37 particles with the Yukawa repulsion exp(−2r)/r in a periodic 2D cell

37 identical classical particles lie in a periodic cell of area 37, which is a square. They and their images interact by v(r) = exp(−2r)/r. Enclose e₀, the least value of the energy per particle e.

Bounds, including those on the frustration, are rounded outwards (lower ones down, upper ones up). Gaps come from the printed bounds.

The edges are 6.083, 6.083, and the wave exp(2πik·x) with indices (n₁ n₂) has k² = q/37, where q = n₁² + n₂². Take Ewald's split v = s + w with s = ∫ exp(−τr²) exp(−1/τ) dτ/√(πτ) over τ > π, and let a hat denote the Fourier transform. Then e = b + ½ Σ s(r) + ½ Σ m ŵ(k). The first sum is over a particle's partners and images, averaged over particles, and the second over k ≠ 0, with m = |Σ exp(2πik·x)|²/1369. The constant is b = [ŵ(0) − w(0)]/2 = 0.36505. Both sums are nonnegative, so e₀ ≥ 0.3650.

A Bravais lattice fits if its reciprocal basis has integer indices with determinant ±37. The best found are:
basis | q | first three r (partners) | ½ Σ s | ½ Σ m ŵ | e, at most
(1 6) (6 −1) | 37, 37 | 1 (4), 1.414 (4), 2 (4) | 0.019292 | 0.016632 | 0.40098
(5 3) (4 −5) | 34, 41 | 0.959 (2), 1.053 (2), 1.325 (2) | 0.01986 | 0.01708 | 0.40199
(5 −2) (1 7) | 29, 50 | 0.885 (2), 1.162 (2), 1.284 (2) | 0.026533 | 0.022323 | 0.4140
(1 5) (7 −2) | 26, 53 | 0.838 (2), 1.197 (2), 1.405 (2) | 0.0354 | 0.0293 | 0.4298
The best of 304 numerical descents is lower by 0.00387. A particle's nearest partners average 0.22 at 0.97, 1.68 at 0.98–1.03, 3.57 at 1.04–1.16, 0.11 at 1.20, 0.11 at 1.23 and 0.11 at 1.25, and its verified energy gives e₀ ≤ 0.39711.

Following Delsarte and Yudin, move a function g(x) = Σ g_k cos(2πk·x)/37 from the first sum to the second. Both stay nonnegative if g lies below s summed over images and g_k ≥ −ŵ(k), and the bound rises by [g₀ − g(0)]/2. Linear programs find g, and Taylor bounds on boxes prove the inequality. Gaps are relative to the 0.0321 between b and the upper bound. Unused waves have g_k = 0, so their ½ Σ m ŵ is dropped, which is listed for the best trial on the same scale. The relaxed (dual) optimum can give an unused wave an impossible m ≤ −0.002, and the first with k² < 5.5 is named.
q up to | waves | lower bound | gap | dropped | violated | seconds
10 | 36 | 0.3671 | 93% | 46% | m(3 2) = −0.55 | 0.1
20 | 68 | 0.3763 | 65% | 46% | m(4 3) = −0.27 | 0.2
41 | 136 | 0.3837 | 42% | 9.2% | m(5 5) = −0.0061 | 0.5
82 | 260 | 0.39374 | 10% | under 0.1% | m(7 6) = −0.039 | 0.5
122 | 384 | 0.39417 | 9.2% | under 0.1% | m(9 7) = −0.12 | 0.9
185 | 592 | 0.39421 | 9.0% | under 0.1% | m(14 1) = −0.068 | 0.8
So 0.39421 ≤ e₀ ≤ 0.39711.

Some waves of the best certificate, with m averaged over those related by symmetry (uncertified; 0 means zero within the solvers' tolerance):
indices | number | q | k | ŵ | ŵ + g_k | m, relaxed | m, trial
(1 0) | 4 | 1 | 0.164 | 1.03 | 1.08 | 0 | 2×10⁻⁵
(1 1) | 4 | 2 | 0.232 | 0.820 | 0.857 | 0 | 0.0001
(2 0) | 4 | 4 | 0.329 | 0.549 | 0.575 | 0 | 8×10⁻⁸
(4 3) | 8 | 25 | 0.822 | 0.0308 | 0.0171 | 0 | 0.0037
(5 0) | 4 | 25 | 0.822 | 0.0308 | 0.0175 | 0 | 5×10⁻⁶
(5 1) | 8 | 26 | 0.838 | 0.0274 | 0.0146 | 0 | 2×10⁻⁵
(5 2) | 8 | 29 | 0.885 | 0.0195 | 0.00777 | 0 | 0.0042
(4 4) | 4 | 32 | 0.930 | 0.0140 | 0.00350 | 0 | 0.013
(5 3) | 8 | 34 | 0.959 | 0.0112 | 0.0019 | 0 | 0.039
(6 0) | 4 | 36 | 0.986 | 0.00904 | 8.7×10⁻⁵ | 0 | 0.0036
(6 1) | 8 | 37 | 1.000 | 0.00812 | 0 | 0.023 | 0.032
(6 2) | 8 | 40 | 1.040 | 0.00590 | 0 | 0.19 | 0.10
(5 4) | 8 | 41 | 1.053 | 0.00531 | 0 | 0.24 | 0.25
(6 3) | 8 | 45 | 1.103 | 0.00350 | 0 | 0.13 | 0.094
(7 0) | 4 | 49 | 1.151 | 0.00231 | 0 | 0.21 | 0.089
(5 5) | 4 | 50 | 1.162 | 0.00209 | 0 | 0.0073 | 0.00043
(7 1) | 8 | 50 | 1.162 | 0.00209 | 0 | 0.080 | 0.094
(6 4) | 8 | 52 | 1.185 | 0.00170 | 0.00032 | 0 | 0.0017
(7 2) | 8 | 53 | 1.197 | 0.00154 | 0.00036 | 0 | 0.060
(7 3) | 8 | 58 | 1.252 | 0.000931 | 0.00095 | 0 | 0.00054
Over all waves, and from unrounded values, the trial's ½ Σ (ŵ + g_k) m is 54% of the gap, with 10% from (5 3), and its pairs' s − g is the rest.

The infinite triangular crystal has e = 0.393543. This cell provably frustrates it, by between 0.00066 and 0.0036 per particle.